Two-sided bounds on the three lowest M = 1 levels of charges −1, −1, +6 with masses 1.5, 1, ∞ in a plane

Particles 1, 2 and 3 have charges −1, −1, +6 and masses 1.5, 1, ∞, and move in a continuous plane, with 1/r potentials. With ħ = 1,
H = p₁²/3 + p₂²/2 − 6/r₁ − 6/r₂ + 1/r₁₂,
where r₁ and r₂ are measured from particle 3.
The M = 1 sector has angular momentum 1. Its continuum starts at E∞ = −108, the 1s energy of the pair (1, 3). Enclose its lowest levels E₁ ≤ E₂ ≤ E₃, relative to the binding energies Bₖ = E∞ − Eₖ.

Bounds and the final ranges are rounded outwards (lower ends down, upper ends up). Gaps, shortfalls and percentages in the text come from the printed numbers, unless stated otherwise.

Dropping the repulsion. Removing the positive term 1/r₁₂ lowers every level and leaves the hydrogenic energies −27/(n₁ − ½)² − 18/(n₂ − ½)², of which those with both particles above 1s lie in the continuum. So E₁ ≥ −116.000 (1s2p), E₂ ≥ −110.880 (1s3p), E₃ ≥ −109.470 (1s4p) and E₄ ≥ −108.889 (1s5p). Particle 1's orbital is named first. The radial functions begin 1s ∝ exp(−18r₁), 2p ∝ r₂ exp(−4r₂), 3p ∝ r₂(1 − 1.6r₂) exp(−2.4r₂), 4p ∝ r₂(1 − (16/7)r₂ + 0.980r₂²) exp(−(12/7)r₂) and 5p ∝ r₂(1 − (8/3)r₂ + (16/9)r₂² − 0.316r₂³) exp(−(4/3)r₂).

Bazley's projection. Part of the repulsion can be put back: summed over the lowest j of these states, Cauchy–Schwarz gives 1/r₁₂ ≥ Σ |m⟩(D⁻¹)ₘₙ⟨n| with Dₘₙ = ⟨m|r₁₂|n⟩. For 1s2p, 1s3p, 1s4p and 1s5p,
D ≈ [0.503, −0.183, −0.0788, −0.0479; −0.183, 1.50, −0.456, −0.190; −0.0788, −0.456, 3.00, −0.836; −0.0479, −0.190, −0.836, 5.00],
D⁻¹ ≈ [2.12, 0.300, 0.116, 0.0510; 0.300, 0.752, 0.137, 0.0544; 0.116, 0.137, 0.377, 0.0693; 0.0510, 0.0544, 0.0693, 0.214],
whose diagonal keeps 78%, 77%, 76% and 72% of their mean repulsions 2.73, 0.972, 0.494 and 0.298. Adding such a matrix, unrounded, to the j energies and diagonalizing gives the bounds below, for some of the j tried. States left out keep their energies, and are named in brackets where they set a bound.
j | up to | E₁ ≥ | E₂ ≥ | E₃ ≥ | E₄ ≥
1 | 1s2p | −114.013 | −110.880 (1s3p) | −109.470 (1s4p) | −108.889 (1s5p)
2 | 1s3p | −113.937 | −110.166 | −109.470 (1s4p) | −108.889 (1s5p)
3 | 1s4p | −113.916 | −110.137 | −109.098 | −108.889 (1s5p)
4 | 1s5p | −113.907 | −110.127 | −109.085 | −108.659
5 | 1s6p | −113.902 | −110.123 | −109.081 | −108.653
9 | 1s10p | −113.895 | −110.117 | −109.075 | −108.648

Temple and Lehmann. Take the bound on E₄ as ρ = −108.648. No level lies between E₃ and ρ, so (H − E₃)(H + 108.648) ≥ 0. Any ψ with ⟨H⟩ < −108.648 and variance σ² then gives E₃ ≥ ⟨H⟩ − σ²/(−108.648 − ⟨H⟩). Temple's bound uses the third Rayleigh–Ritz function, and Lehmann's the function that maximizes the right-hand side, among
ψ = [w₂P(Ω) + w₁P(Ω − 2)] exp(−18r₁ − 1.9r₂) + [w₂P(Ω − 2) + w₁P(Ω − 3)] exp(−18r₁ − 5.8r₂) + [w₂P(Ω − 1) + w₁P(Ω − 2)] exp(−21r₁ − 21r₂),
where wⱼ = xⱼ + iyⱼ, and each P(n) is a polynomial of degree n in r₁, r₂, r₁₂ (absent for n < 0). In a plane 1/r isn't square-integrable, so ‖Hψ‖ is finite only if the poles cancel. P is therefore restricted so that each term has the logarithmic slopes −18 in r₁, −12 in r₂ and 1.2 in r₁₂ at every contact where it doesn't vanish. The first that qualifies is, to three digits,
w₂(1 + 1.2r₁₂) exp(−18r₁ − 1.9r₂).
For φ = w₂ exp(−18r₁ − 1.9r₂), with θᵢ the angle at particle i,
Hφ/φ ≈ −109.805 − 3.15/r₂ + 1/r₁₂,
[H, r₁₂]φ/φ ≈ −11/(6r₁₂) + 12 cos θ₁ + 1.9 cos θ₂ + w₁/(w₂r₁₂),
so a factor 1 + 1.2r₁₂ cancels φ's pole at r₁₂ = 0. The table gives the Ritz upper bound, that function's variance, the two lower bounds, and the gap from Lehmann to Ritz.
Ω | terms | Ritz | σ² | Temple | Lehmann | gap/B₃ | seconds
2 | 5 | −107.5 | 249 | – | – | – | 0.2
3 | 18 | −108.9977 | 0.770 | −111.2 | −109.54 | 0.53 | 0.6
4 | 51 | −109.0158 | 0.202 | −109.57 | −109.083 | 0.066 | 1
5 | 111 | −109.0179 | 0.00929 | −109.044 | −109.029 | 0.011 | 2
6 | 203 | −109.0180 | 0.00202 | −109.0235 | −109.0223 | 0.0042 | 4
Up to Ω = 2 the Ritz value exceeds −108.648, so no lower bound is given. Interval arithmetic certifies −109.0223 ≤ E₃ ≤ −109.0180, and the upper bound gives the scale B₃ ≈ 1.018.

Lehmann's bound on E₃ at Ω = 5, with other proved values of ρ, each rounded down, and its shortfall from the upper bound −109.0180:
level that ρ bounds, and how | ρ | E₃ ≥ | shortfall/B₃
E₄, no repulsion | −108.889 | −109.049 | 0.030
E₄, as above | −108.648 | −109.029 | 0.011
Lehmann's method can also skip a level. Bazley gives E₅ ≥ −108.432, and if (H − E)(H + 108.432) is negative on a two-dimensional space, then two levels lie in between, so E₃ > E. At Ω = 5 that gives E₃ ≥ −109.026, and cuts the shortfall from 0.011 to 0.0079 B₃.

Level 2. The lower bound on E₃, rounded down, now serves as ρ = −109.023, with
ψ = [w₂P(Ω) + w₁P(Ω − 2)] exp(−18r₁ − 3.4r₂) + [w₂P(Ω − 1) + w₁P(Ω − 2)] exp(−21r₁ − 21r₂). Its first term has Hφ/φ ≈ −113.78 − 0.9/r₂ + 1/r₁₂.
Ω | terms | Ritz | σ² | Temple | Lehmann | gap/B₂ | seconds
2 | 5 | −109.6 | 15.1 | −136 | −114.1 | 2.3 | 0.1
3 | 17 | −109.92 | 5.96 | −116.6 | −111.2 | 0.64 | 0.2
4 | 46 | −109.98 | 0.830 | −110.85 | −110.11 | 0.065 | 0.5
5 | 94 | −109.992 | 0.239 | −110.24 | −110.016 | 0.012 | 0.9
6 | 165 | −109.9932 | 0.0243 | −110.019 | −109.9989 | 0.0029 | 2
7 | 263 | −109.9933 | 0.00699 | −110.0006 | −109.9964 | 0.0016 | 6
So −109.9964 ≤ E₂ ≤ −109.9933, and the upper bound gives the scale B₂ ≈ 1.993.

Uncertified moments of three trial functions for E₂:
function | Ritz, Ω = 3 | Lehmann, Ω = 3 | Ritz, Ω = 7
⟨r₁⟩ | 0.05551 | 0.05554 | 0.05555
⟨r₂⟩ | 1.605 | 1.577 | 1.806
⟨r₁₂⟩ | 1.606 | 1.578 | 1.807
⟨1/r₁₂⟩ | 0.8921 | 0.7994 | 0.8025

Level 1. The lower bound on E₂, rounded down, now serves as ρ = −110, with
ψ = [w₂P(Ω) + w₁P(Ω − 2)] exp(−18r₁ − 5.6r₂) + [w₂P(Ω − 1) + w₁P(Ω − 2)] exp(−21r₁ − 21r₂). Its first term has Hφ/φ ≈ −123.68 + 2.4/r₂ + 1/r₁₂.
Ω | terms | Ritz | σ² | Temple | Lehmann | gap/B₁ | seconds
1 | 1 | −112.2 | 72.0 | −145 | −145 | 5.9 | 0.04
2 | 5 | −113.4 | 8.41 | −115.9 | −114.9 | 0.27 | 0.06
3 | 17 | −113.517 | 0.942 | −113.79 | −113.65 | 0.024 | 0.1
4 | 46 | −113.522 | 0.249 | −113.593 | −113.559 | 0.0067 | 0.4
5 | 94 | −113.5225 | 0.0437 | −113.535 | −113.5322 | 0.0018 | 0.7
6 | 165 | −113.52259 | 0.0209 | −113.5286 | −113.5277 | 9.3e-4 | 2
7 | 263 | −113.52259 | 0.0134 | −113.5264 | −113.5258 | 5.8e-4 | 5
So −113.5258 ≤ E₁ ≤ −113.52259, and the upper bound gives the scale B₁ ≈ 5.523.

Where the slack in E₁ is. By quadrature, each range of the larger distance holds these shares of the Ritz function's probability and variance:
max(r₁, r₂) | probability at Ω = 5 | σ² at Ω = 3 | σ² at Ω = 5
below 0.01 | < 0.1% | 1.7% | 2.4%
0.01 to 0.09 | 0.2% | 55.2% | 68.1%
0.09 to 0.6 | 55.9% | 37.4% | 27.5%
0.6 to 2 | 43.8% | 5.5% | 1.8%
above 2 | 0.1% | 0.2% | 0.2%

Bazley's slack. At j = 9, with an eigenvector of about 0.996 1s2p − 0.082 1s3p − 0.024 1s4p − 0.012 1s5p + …, the bound E₁ ≥ −113.895 falls short of the best upper bound by 0.067 B₁. By the unrounded bounds, adding the single state 2s2p recovers 0.020% of the shortfall and 2p2s 0.52%. Adding 2s3p recovers under 0.001%. These gains needn't add, and these states together recover 0.53%.

What follows. Far out, particle 2 feels −5/r, so B = 12.5/ν² defines an effective quantum number ν. The last 3 columns show how far each lower bound falls short of the best upper one, divided by that level's scale.
k | Bₖ | ν | no repulsion | Bazley | Lehmann
1 | 5.52259 to 5.52580 | 1.5040 to 1.5045 | 0.45 | 0.067 | 5.8e-4
2 | 1.9933 to 1.9964 | 2.502 to 2.505 | 0.44 | 0.062 | 0.0016
3 | 1.0180 to 1.0223 | 3.496 to 3.505 | 0.44 | 0.056 | 0.0042